A strict-correlation bound on the ground state of two electrons hopping on 9 sites of a body-centred cubic lattice

A finite lattice model has two spin-½ electrons, at most two per site. With coordinates in units of 1/√3, the sites are A (2,2,0), B (1,3,1), C (2,0,2), D (0,2,2), E (2,2,2), F (0,4,2), G (1,1,3), H (3,3,3), J (2,0,4). The Coulomb pair energy 120/r is rounded to w = 120, 104, 73, 63, 60, 48, 46, 42 at squared distances r² = 1, 4/3, 8/3, 11/3, 4, 19/3, 20/3, 8. A pair on one site has w = 360. An attraction −w to each of A and H (−360 on the site itself) gives the rounded site energies v = A −423, B −193, C −136, D −136, E −224, F −123, G −136, H −423, J −109. With n_i counting the particles on site i, the Hamiltonian is Ĥ = T + Σ v_i n_i + W, where W is the total repulsion and T hops with amplitude −t = −30 along the bonds AB, BD, BE, BF, CG, DG, EG, EH, GJ. E₀ is its lowest eigenvalue.

Bounds are rounded outwards (lower ones down, upper ones up). Gaps come from the printed numbers.

The pair energies are
    A   B   C   D   E   F   G   H   J
A 360 120  73  73 104  60  63  63  46
B     360  63 120 120 120  73  73  48
C         360  73 104  46 120  63 104
D             360 104 104 120  63  60
E                 360  73 120 120  73
F                     360  63  63  42
G                         360  73 120
H                             360  63
J                                 360

Upper bounds. Without hopping, the best configuration (list of occupied sites) is AH, with repulsion 63 and site energy −846, so E₀ ≤ −783. A trial vector from diagonalizing 81 states of least |S_z| gives E₀ ≤ −790.6372, with ⟨n⟩ = A 0.98, B 0.02, C 2×10⁻⁶, D 0.0002, E 0.02, F 0.0002, G 0.0002, H 0.98, J 2×10⁻⁶. Gaps are relative to the 7.6372 that hopping gains.

Lower bounds. For any potential u, Ĥ = (T + Σ (v_i + u_i) n_i) + (W − Σ u_i n_i). The first part describes free fermions, and is at least the sum of its lowest filled levels, which are rounded down here. The second is classical, and is at least its minimum over the 45 configurations.
1. Take u = 0. The filled levels sum to −2·427.9612 = −855.9224. The classical minimum is 42, at FJ. So E₀ ≥ −813.9224 (gap 305%).
2. Take u = −v, which leaves bare hopping. The filled levels sum to −2·75.7302 = −151.4604. The classical minimum is 63 − 846 = −783, at AH. So E₀ ≥ −934.4604 (gap 1883%).
3. Take the mean field of the trial occupations, Σ_{j≠i} w_ij ⟨n_j⟩ + 180⟨n_i⟩, rounded and shifted: u = (134, 86, 28, 29, 117, 15, 28, 133, 0). The filled levels sum to −2·295.5916 = −591.1832. The classical minimum is 63 − 267 = −204, at AH. So E₀ ≥ −795.1832 (gap 60%).
4. Maximize over u, which is Kohn–Sham theory with the strictly correlated functional, and round: u = (31, 41, 21, 31, 72, 0, 31, 31, 0). The filled levels sum to −2·396.3036 = −792.6072. The classical minimum is 104 − 103 = 1, at AE (tied with 9 others). So E₀ ≥ −791.6072 (gap 13%).

Before u is rounded, mixtures of the free ground states and of the classical minima share one density, A 0.98, B 0.02, C ≈0, D 0.0003, E 0.02, F 0.0002, G 0.0003, H 0.98, J ≈0 (uncertified). The determinant of the filled levels is itself a trial state, with energy at most −648.0, which is worse than not hopping at all. The gap of 0.9700 has two sources: the trial vector lies 0.9470 above step 4's sum of levels and 0.0230 above its classical minimum. Three of the vector's likeliest configurations are
configuration | repulsion W | Σu | W − Σu above its minimum | probability
AH | 63 | 62 | 0 | 0.967
BH | 73 | 72 | 0 | 0.016
AE | 104 | 103 | 0 | 0.016

Changing the hopping, with u optimized anew and each gap relative to that hopping's gain:
t | E₀ ≥, with u = 0 | E₀ ≥, best u | E₀ ≤ | gap
2 | −804.1 | −783.033616 | −783.033335 | 0.84%
8 | −804.7 | −783.5519 | −783.5339 | 3.4%
20 | −808.3 | −786.644 | −786.359 | 8.5%
30 | −814.0 | −791.6072 | −790.6372 | 13%
80 | −894.0 | −862.56 | −845.59 | 27%
200 | −1383.6 | −1341.86 | −1295.33 | 9.1%